24 free fermions in a floor plan of nine rectangles

· · A · ·
· · B C ·
D E F G H
· I · · ·

The lettered columns are 3, 2, 3, 1 and 2 wide, and the rows, from the top, 1, 3, 1 and 1 high. Spinless fermions fill the lowest 24 levels λₙ of the continuum −∇² in their union, which has hard walls. Bound each level and the total energy. Is Weyl's two-term formula a bound?

Bounds are rounded outwards (lower ones down, upper ones up). Gaps and percentages come from the printed numbers.

With area 28, the Li–Yau bound on the sum is 2π×24²/28 ≥ 129.2. Cutting the region into rectangles, and freeing each side that isn't entirely wall, lowers every level. A rectangle's levels are π² times the sum of (half-waves/length)² along x and y:

piece | size | hard on | levels/π²
A | 3×1 | left, right, top | (1/3)² + (1/2)² = 13/36; (2/3)² + (1/2)² = 25/36; 1 + (1/2)² = 5/4; too high: (4/3)² + (1/2)² = 73/36
BC | 4×3 | left, right | (1/4)² + 0 = 1/16; (1/4)² + (1/3)² = 25/144; (1/2)² + 0 = 1/4; (1/2)² + (1/3)² = 13/36; (1/4)² + (2/3)² = 73/144; (3/4)² + 0 = 9/16; (3/4)² + (1/3)² = 97/144; (1/2)² + (2/3)² = 25/36; 1 + 0 = 1; (3/4)² + (2/3)² = 145/144; (1/4)² + 1 = 17/16; 1 + (1/3)² = 10/9; (1/2)² + 1 = 5/4; too high: 1 + (2/3)² = 13/9
D | 3×1 | left, bottom, top | (1/6)² + 1 = 37/36; (1/2)² + 1 = 5/4; too high: (5/6)² + 1 = 61/36
EI | 2×2 | bottom, top | 0 + (1/2)² = 1/4; (1/2)² + (1/2)² = 1/2; 0 + 1 = 1; (1/2)² + 1 = 5/4; 1 + (1/2)² = 5/4; too high: 1 + 1 = 2
FG | 4×1 | bottom | 0 + (1/2)² = 1/4; (1/4)² + (1/2)² = 5/16; (1/2)² + (1/2)² = 1/2; (3/4)² + (1/2)² = 13/16; 1 + (1/2)² = 5/4; too high: (5/4)² + (1/2)² = 29/16
H | 2×1 | right, bottom, top | (1/4)² + 1 = 17/16; too high: (3/4)² + 1 = 25/16

Hard partitions raise every level:

piece | size | levels/π²
A, D | 3×1 | (1/3)² + 1 = 10/9; (2/3)² + 1 = 13/9; too high: 1 + 1 = 2
BCFG | 4×4 | (1/4)² + (1/4)² = 1/8; (1/4)² + (1/2)² = 5/16; (1/2)² + (1/4)² = 5/16; (1/2)² + (1/2)² = 1/2; (1/4)² + (3/4)² = 5/8; (3/4)² + (1/4)² = 5/8; (1/2)² + (3/4)² = 13/16; (3/4)² + (1/2)² = 13/16; (1/4)² + 1 = 17/16; 1 + (1/4)² = 17/16; (3/4)² + (3/4)² = 9/8; (1/2)² + 1 = 5/4; 1 + (1/2)² = 5/4; (3/4)² + 1 = 25/16; 1 + (3/4)² = 25/16; (1/4)² + (5/4)² = 13/8; (5/4)² + (1/4)² = 13/8; too high: (1/2)² + (5/4)² = 29/16
EI | 2×2 | (1/2)² + (1/2)² = 1/2; (1/2)² + 1 = 5/4; 1 + (1/2)² = 5/4; too high: 1 + 1 = 2
H | 2×1 | (1/2)² + 1 = 5/4; too high: 1 + 1 = 2

Crouzeix–Raviart levels μₙ on triangles of diameter at most h give 1/λₙ ≤ 1/μₙ + (0.1893h)² (Liu). This proves λ₂₆ ≥ 15.5, which lets the Lehmann–Goerisch method turn 25 piecewise polynomial Ritz functions into lower bounds. Level by level, there are four lower bounds and two upper ones:

n | ≥ cut | ≥ enclosing 11×6 box | ≥ Liu | ≥ Lehmann | ≤ Ritz | ≤ partitioned
1 | 0.61 | 0.35 | 1.06 | 1.06989 | 1.06990 | 1.24
2 | 1.71 | 0.60 | 2.31 | 2.32799 | 2.32800 | 3.09
3 | 2.46 | 1.00 | 2.96 | 2.97406 | 2.97408 | 3.09
4 | 2.46 | 1.17 | 4.07 | 4.08993 | 4.08995 | 4.94
5 | 2.46 | 1.42 | 4.39 | 4.44064 | 4.44068 | 4.94
6 | 3.08 | 1.57 | 4.68 | 4.71464 | 4.71466 | 6.17
7 | 3.56 | 1.83 | 5.87 | 5.91815 | 5.91816 | 6.17
8 | 3.56 | 2.31 | 6.31 | 6.36289 | 6.36292 | 8.02
9 | 4.93 | 2.40 | 7.03 | 7.08718 | 7.08719 | 8.02
10 | 4.93 | 2.54 | 7.53 | 7.61969 | 7.61974 | 10.49
11 | 5.00 | 2.79 | 8.60 | 8.68233 | 8.68238 | 10.49
12 | 5.55 | 3.13 | 9.23 | 9.39756 | 9.39773 | 10.97
13 | 6.64 | 3.20 | 9.91 | 10.05024 | 10.05032 | 10.97
14 | 6.85 | 3.21 | 10.31 | 10.44247 | 10.44254 | 11.11
15 | 6.85 | 3.77 | 10.38 | 10.50538 | 10.50544 | 12.34
16 | 8.01 | 4.03 | 10.69 | 10.82184 | 10.82190 | 12.34
17 | 9.86 | 4.27 | 11.14 | 11.28003 | 11.28011 | 12.34
18 | 9.86 | 4.46 | 11.37 | 11.51422 | 11.51429 | 12.34
19 | 9.93 | 4.50 | 11.75 | 11.89666 | 11.89673 | 12.34
20 | 10.14 | 4.71 | 12.24 | 12.39505 | 12.39518 | 14.26
21 | 10.48 | 5.09 | 13.14 | 13.31576 | 13.31615 | 14.26
22 | 10.48 | 5.12 | 13.43 | 13.61216 | 13.61240 | 15.43
23 | 10.96 | 5.40 | 14.25 | 14.47021 | 14.47148 | 15.43
24 | 12.33 | 5.49 | 14.76 | 14.99092 | 14.99440 | 16.04

Below, bracketing sums the cut and partitioned columns, and the finer Liu row and the last row sum theirs. The other rows are separate runs. Rows with a polynomial degree use Lehmann–Goerisch and Ritz, on meshes that are plain or graded towards the re-entrant corners. Liu's totals are compared with the last upper bound.

method | size | total ≥ | total ≤ | gap/upper | time
bracketing | 6 and 5 pieces | 152 | 237 | 36% | –
Liu, h = 0.56 | 716 edges | 178.3 | – | 15% | 90 ms
Liu, h = 0.14 | 11936 edges | 207.4 | – | 1.2% | 3.3 s
degree 2 | 213 functions | no bound, as Ritz value 25 is 16.53 | 221.1 | – | 20 ms
degree 3 | 508 functions | 201.6 | 210.8 | 4.4% | 40 ms
degree 3, graded | 1072 functions | 205.4 | 210.4 | 2.4% | 0.1 s
degree 5, graded | 4676 functions | 209.9798 | 209.9864 | 0.0031% | 0.5 s

With perimeter 34, Weyl's (28λ − 34√λ)/(4π) = n − 1/2 gives 1.90, 2.65, 3.34, 4.00, 4.63, 5.25, 5.86, 6.45, 7.04, 7.61, 8.19, 8.75, 9.32, 9.87, 10.4, 11.0, 11.5, 12.1, 12.6, 13.2, 13.7, 14.2, 14.8, 15.3. It is over 0.6% too high for n = 1, 2, 3, 5, 6, 8, 16, 17, 18, 19, 20, 21, 22, 23 and 24 and over 0.6% too low for n = 4, 7, 9, 11, 12, 13, 14 and 15, so it bounds the levels from neither side. Its total is 214.